Band bottom of a rectangular array of dots and antidots with plane group p2gg

A particle in the infinite continuum has H = −∇²/(4π²) + V. The cell is spanned by perpendicular vectors of lengths 1 and 1.5. With centres in fractional coordinates, V = 10 in discs of radius 0.17 centred at (0.2, 0.2), (0.3, 0.7), (0.7, 0.3) and (0.8, 0.8); V = −10 in discs of radius 0.08 centred at (0, 0) and (1/2, 1/2); and V = 0 elsewhere. Bound its least energy E₀.

Bounds are rounded outwards (lower ones down, upper ones up), and each term in a sum's upper bound is rounded up. Percentage widths come from the printed numbers.

The discs fill f = 4×π×0.17²/1.5 ≈ 0.242112 and 2×π×0.08²/1.5 ≈ 0.026808 of the cell. So ⟨V⟩ ≈ 2.15304, its variance is σ² ≈ 22.26, and −10 ≤ E₀ ≤ 2.16. Wave vectors are listed in the reciprocal basis, so exp(2πi G·r) is periodic for integers G = (h, j), and |G|² = h² + (4/9)j². The ground state is periodic, and every wave but the constant has kinetic energy t = |G|² ≥ 4/9. Temple's bound fails, since 4/9 − 10 doesn't exceed ⟨V⟩. Capping all those t at 4/9 lowers H to 4/9 + V minus 4/9 times the projector on the constant. So E is a lower bound if 4/9 + V − E is positive, with harmonic mean at least 4/9. At E = −9.57 that mean is 1/(0.242112/(4/9 + 19.57) + 0.026808/(4/9 − 0.43) + 0.73108/(4/9 + 9.57)) ≈ 0.515.

The Fourier coefficients are V(G) = Σ V f F S, where F = 2J₁(x)/x at x = 2π|G| × radius, and S is the mean of exp(−2πi G·r) over the centres. Let w sum |V(G)|² over a set of equivalent G, so that by Parseval the w total σ². Among the first shells, it vanishes for (0, 1), (1, 0) and (0, 3). Off the constant, H ≥ t − 10, so by the Schur complement any E below −86/9 with Σ w/(t − 10 − E) ≤ ⟨V⟩ − E is a lower bound. Try E = −9.56, with F and w calculated from unrounded values:

G | count | t | x | F | S | w | w/(t − 0.44) ≤
(1, 1) | 4 | 13/9 | 1.28, 0.60 | 0.808, 0.955 | 0.095, 1 | 0.0192 | 0.020
(0, 2) | 2 | 16/9 | 1.42, 0.67 | 0.767, 0.945 | −0.809, 1 | 6.165 | 4.609
(1, 2) | 4 | 25/9 | 1.78, 0.84 | 0.653, 0.915 | −0.559, 0 | 3.123 | 1.336
(2, 0) | 2 | 4 | 2.14, 1.01 | 0.528, 0.879 | −0.809, 1 | 3.228 | 0.907
(2, 1) | 4 | 40/9 | 2.25, 1.06 | 0.487, 0.866 | −0.559, 0 | 1.736 | 0.434

The remaining 7.989, or 36% of σ², has t ≥ 5 and adds at most 1.752. The total, 9.058, is under ⟨V⟩ − E ≥ 11.713, so E₀ ≥ −9.56, which beats −9.57.

Now keep all waves below t = Λ, and write [g] for a function's matrix in them. Schur's bound subtracts ([V²] − [V]²)/(Λ − 10 − E) from [V]. Capping the kinetic energy at Λ replaces [V] by [1/(Λ + V − E)]⁻¹ − Λ + E, since a positive g is at least [1/g]⁻¹. Either way, E is a lower bound if t plus that matrix has no eigenvalue below E.

waves | Λ | Ritz (upper) | Schur | capped | width/(⟨V⟩ − E₀) | time
1 | 4/9 | 2.16 | −11.22 | −9.57 | 247% | 3 ms
9 | 16/9 | 0.52 | −10.54 | −8.35 | 187% | 4 ms
27 | 52/9 | −0.92 | −7.81 | −5.55 | 97% | 6 ms
65 | 136/9 | −1.99 | −4.17 | −3.29 | 27% | 10 ms
199 | 388/9 | −2.56 | −2.75 | −2.72 | 3.4% | 47 ms
599 | 128 | −2.598 | −2.631 | −2.629 | 0.65% | 0.5 s

So −2.629 ≤ E₀ ≤ −2.598. The table's percentages take ⟨V⟩ − E₀ as 4.75104. From 65 waves on, the width falls about as Λ^−1.7. The Ritz state has kinetic energy 3.4, and 0.27% and 60% of its weight in the two sets of discs, which fill 24% and 2.7%.

Second-order perturbation theory has Σw/t ≈ 0.013 + 3.468 + 1.124 + 0.807 + 0.391, plus at most 1.598. Its energy, in [−5.25, −3.64], is provably too low.

At other strengths:

V scaled by | ⟨V⟩ | capped, one wave | E₀ from 199 waves
−1 | −2.15 | −9.67 | [−7.123, −7.079]
0.25 | 0.54 | −2.07 | [0.201, 0.207]
1 | 2.15 | −9.57 | [−2.72, −2.56]
4 | 8.61 | −39.57 | [−28.1, −26.4]